Quenched free energy of a disordered directed polymer on three lanes

A directed path runs along three lanes, and at each step stays, with weight x, or moves to an adjacent lane. It then gains the weight u, v or w of the lane it is in. Steps are independently of type A with (u, v, w) = (1, 5, 1), B with (u, v, w) = (5, 1, 1) or C with (u, v, w) = (1, 1, 5), equally likely, and x = 2 throughout. Bound γ = lim ⟨ln Z⟩/N = −βf per step.

Bounds are rounded outwards (lower ones down, upper ones up), as are the least and greatest ratios below. Gaps come from the printed numbers.

The state is the lane. From the old state (row) to the new (column), the transfer matrices are A = [2 5 0; 1 10 1; 0 5 2], B = [10 1 0; 5 2 1; 0 1 2] and C = [2 1 0; 1 2 5; 0 1 10].

By Jensen, averaging Z itself bounds γ from above: (1/3)A + (1/3)B + (1/3)C = [14 7 0; 7 14 7; 0 7 14]/3 has the characteristic polynomial 27λ³ − 378λ² + 1470λ − 1372 and top eigenvalue (14 + 7√2)/3 ≈ 7.9665, so γ ≤ 2.0753. Multiplying each type's matrix by some c > 0 only adds ⟨ln c⟩ to γ, but can improve this annealed bound (Morita). Annealing shifts the types' frequencies to 0.4286, 0.2857 and 0.2857, and c = (2, 3, 3) counters that. It gives [40 16 0; 20 32 20; 0 16 40]/3, with eigenvalue (36 + 4√41)/3 ≈ 20.5375, and subtracting (1/3) ln 2 + (1/3) ln 3 + (1/3) ln 3 leaves γ ≤ 2.0588. Such weights on runs of 2 and 3 steps give 2.0417 and 2.0382. From below, ln Z is convex in the entries' logarithms, so each entry may be replaced by its geometric mean: [3.41995 1.70998 0; 1.70998 3.41995 1.70998; 0 1.70998 3.41995] has eigenvalue 5.8382, and γ ≥ 1.7644.

End the product of matrices with the column e = (1, 4, 1), which doesn't change γ. A step M after the k steps W multiplies Z by a weighted mean of the ratios of WMe's components to We's, whatever came earlier. So the mean logarithms of the least and greatest ratio bound γ.
k = 0: Ae = (22, 42, 22): 21/2 to 22; Be = (14, 14, 6): 7/2 to 14; Ce = (6, 14, 14): 7/2 to 14. So (1/3) ln(21/2) + (2/3) ln(7/2) ≤ γ ≤ (1/3) ln 22 + (2/3) ln 14, or 1.618 ≤ γ ≤ 2.790.
k = 1: AAe = (254, 464, 254): 232/21 to 127/11; ABe = (98, 160, 82): 41/11 to 49/11; ACe = (82, 160, 98): 41/11 to 49/11; BAe = (262, 216, 86): 43/3 to 131/7; BBe = (154, 104, 26): 13/3 to 11; BCe = (74, 72, 42): 36/7 to 7; CAe = (86, 216, 262): 43/3 to 131/7; CBe = (42, 72, 74): 36/7 to 7; CCe = (26, 104, 154): 13/3 to 11. So 1.840 ≤ γ ≤ 2.221.
k = 2: AAAe = (2828, 5148, 2828): 11.094 to 11.134; AABe = (996, 1780, 964): 482/127 to 498/127; AACe = (964, 1780, 996): 482/127 to 498/127; ABAe = (1604, 2508, 1252): 626/41 to 802/49; ABBe = (828, 1220, 572): 286/41 to 414/49; ABCe = (508, 836, 444): 254/49 to 222/41; ACAe = (1252, 2508, 1604): 626/41 to 802/49; ACBe = (444, 836, 508): 254/49 to 222/41; ACCe = (572, 1220, 828): 286/41 to 414/49; BAAe = (3004, 2452, 972): 486/43 to 11.466; BABe = (1140, 892, 324): 162/43 to 570/131; BACe = (980, 828, 356): 490/131 to 178/43; BBAe = (2836, 1828, 388): 194/13 to 1418/77; BBBe = (1644, 1004, 156): 6 to 822/77; BBCe = (812, 556, 156): 58/11 to 6; BCAe = (1076, 1124, 740): 538/37 to 370/21; BCBe = (492, 428, 220): 110/21 to 246/37; BCCe = (364, 492, 412): 182/37 to 206/21; CAAe = (972, 2452, 3004): 486/43 to 11.466; CABe = (356, 828, 980): 490/131 to 178/43; CACe = (324, 892, 1140): 162/43 to 570/131; CBAe = (740, 1124, 1076): 538/37 to 370/21; CBBe = (412, 492, 364): 182/37 to 206/21; CBCe = (220, 428, 492): 110/21 to 246/37; CCAe = (388, 1828, 2836): 194/13 to 1418/77; CCBe = (156, 556, 812): 58/11 to 6; CCCe = (156, 1004, 1644): 6 to 822/77. The unrounded ratios give 1.926 ≤ γ ≤ 2.122.

Gaps are relative to the plain annealed bound's excess over the last row's midpoint, 0.0389.
k | sequences | γ ≥ | γ ≤ | gap | time
2 | 27 | 1.926 | 2.122 | 504% | <0.01 s
3 | 81 | 1.983 | 2.083 | 257% | <0.01 s
4 | 243 | 2.010 | 2.061 | 131% | <0.01 s
5 | 729 | 2.023 | 2.049 | 67% | <0.01 s
6 | 2,187 | 2.030 | 2.043 | 33% | 0.01 s
7 | 6,561 | 2.0332 | 2.0397 | 17% | 0.04 s
8 | 19,683 | 2.0348 | 2.0381 | 8.5% | 0.1 s
10 | 177,147 | 2.03602 | 2.03686 | 2.2% | 1 s

The periodic chain ABC = [102 74 110; 142 116 230; 62 58 150] grows at 1.9284 per step, below γ. Long pure stretches, with eigenvalues 6 + √26, 10.5901 and 10.5901, give 2.3756, above γ.